SU(4) electrons at fillings 1/3, 2/3 and 11/10 of graphene's N = 1 Landau level, between two metal gates

Electrons with four degenerate flavours on the infinite plane are confined to graphene's N = 1 Landau level, with ν particles per flux quantum. Lengths are in magnetic lengths ℓ, and energies in e²/ℓ. Metal planes lie at distance 4 on both sides. The pair potential is v(r) = Σⱼ (−1)ʲ/√(r² + 64j²), summed over all integers j, with transform v̂(k) = 2π tanh(4k)/k. The level's form factor is F = 1 − (1/4)x, with x = k². We bound ε, the least interaction energy per particle less the uniform mean field, over all flavour states, in this projected model.

Bounds are rounded outwards: lower ones and their terms down, and upper ones (the trial states' energies) up. Gaps and percentages come from the printed numbers.

The guiding centres Rⱼ have a structure factor s = ⟨|Σⱼ exp(ik·Rⱼ)|²⟩/N ≥ 0, averaged over angles and without the mean density's peak. Write x = k² and [f] = ∫s f exp(−x/2) dx. A particle has on average aₘ = 2ν − 2(−1)ᵐ + [Lₘ] ≥ 0 partners of relative angular momentum m, with Laguerre's Lₘ(x). Swapping a pair's flavours gives −(−1)ᵐ, so the SU(4) generators' structure factor, also nonnegative, has moments [Lₘ]′ = 15/2 − (5/4)aₘ for even m and −15/2 + (3/4)aₘ for odd m. With U = (1 − (1/4)x)² v̂/(4π), ε = ε₀ + [U]/2, where ε₀ = −½∫U exp(−x/2) dx = −0.34743, rounded down. Since s ≥ 0, any W ≤ U has [W] ≤ [U], and any Y ≥ 0 has [Y] ≥ 0. A certificate is a W whose moment the constraints bound from below. Interval arithmetic proves each inequality for all x > 0.

ν = 1/3.
W = 0.2215L₀ + 0.0955L₁ + 0.0405L₂ + 0.0058L₃ = 0.3633 − 0.1939x + 0.0579x²/2 − 0.0058x³/6 ≤ U

x | 0.5 | 1 | 2.5 | 4 | 7 | 9.5 | 15
U | 0.5376 | 0.2811 | 0.0445 | 0 | 0.1063 | 0.3067 | 0.9763
W | 0.2735 | 0.1974 | 0.0444 | −0.0110 | 0.0930 | 0.3052 | 0.7061

So [W] = 0.3214 − 0.7266ν + 0.2215a₀ + 0.0955a₁ + 0.0405a₂ + 0.0058a₃, and ε ≥ −0.3475 + 0.0396 = −0.3079.

ν = 2/3. No short certificate was found that gains much.

ν = 11/10. No short certificate was found that gains much.

Upper bounds come from Hartree–Fock states with full flavours and one partly filled. Uniform occupation f of a flavour gives its particles fε₀. Each crystal starts as named and is iterated towards self-consistency, which changes its pattern where marked.

State | ν = 1/3 | ν = 2/3 | ν = 11/10
uniform occupation | −0.115 | −0.231 | −0.3190
stripes | −0.235 (period 4.3) | −0.291 (period 4.3) | −0.3271 (period 6.3)
triangular Wigner crystal | −0.264 | −0.305 (of holes) | −0.3296
triangular crystal of 2-particle bubbles | −0.219 | −0.283 (of holes) | −0.3287 (relaxed to a honeycomb)
triangular crystal of 3-particle bubbles | −0.168 | −0.258 (of holes) | –

Optimized lower bounds follow, first from the pair constraints up to a given m, and last with one group of them left out.

Constraints | ν = 1/3 | ν = 2/3 | ν = 11/10 | Time
s ≥ 0 alone | −0.348 | −0.348 | −0.3475 | –
m ≤ 1 | −0.336 | −0.348 | −0.3475 | 0.04 s
m ≤ 3 | −0.308 | −0.348 | −0.3475 | 0.05 s
m ≤ 5 | −0.308 | −0.348 | −0.3475 | 0.09 s
m ≤ 7 | −0.308 | −0.348 | −0.3475 | 0.1 s
m ≤ 11 | −0.308 | −0.348 | −0.3475 | 0.3 s
m ≤ 15 | −0.308 | −0.348 | −0.3475 | 0.3 s
m ≤ 19 | −0.308 | −0.348 | −0.3475 | 0.3 s
m ≤ 18 without aₘ ≥ 0 | −0.348 | −0.348 | −0.3475 | –
m ≤ 19 without the flavour channel | −0.308 | −0.348 | −0.3475 | –

With gaps relative to the best trial energy:
At ν = 1/3, −0.3079 ≤ ε ≤ −0.264 (17%); at maximal polarization, the pair constraints of the one partly filled flavour give ε ≥ −0.306.
At ν = 2/3, −0.348 ≤ ε ≤ −0.305 (14%); at maximal polarization, the pair constraints of the one partly filled flavour give ε ≥ −0.327.
At ν = 11/10, −0.3475 ≤ ε ≤ −0.3296 (5.4%); at maximal polarization, the pair constraints of the one partly filled flavour give ε ≥ −0.3300.

The first amplitudes at the relaxations' optima are uncertified, and 0 means under 0.0005. They're left out for ν = 2/3 and ν = 11/10.

m | 0 | 1 | 2 | 3 | 4 | 5 | 6 | 7
pseudopotential Vₘ | 0.542 | 0.333 | 0.222 | 0.145 | 0.107 | 0.0842 | 0.0681 | 0.0564
ν = 1/3: aₘ with pair constraints | 0 | 0 | 0 | 0 | 0.49 | 5.36 | 0.12 | 0
in the best trial state | 0 | 0.28 | 0 | 1.40 | 0 | 2.08 | 0 | 1.52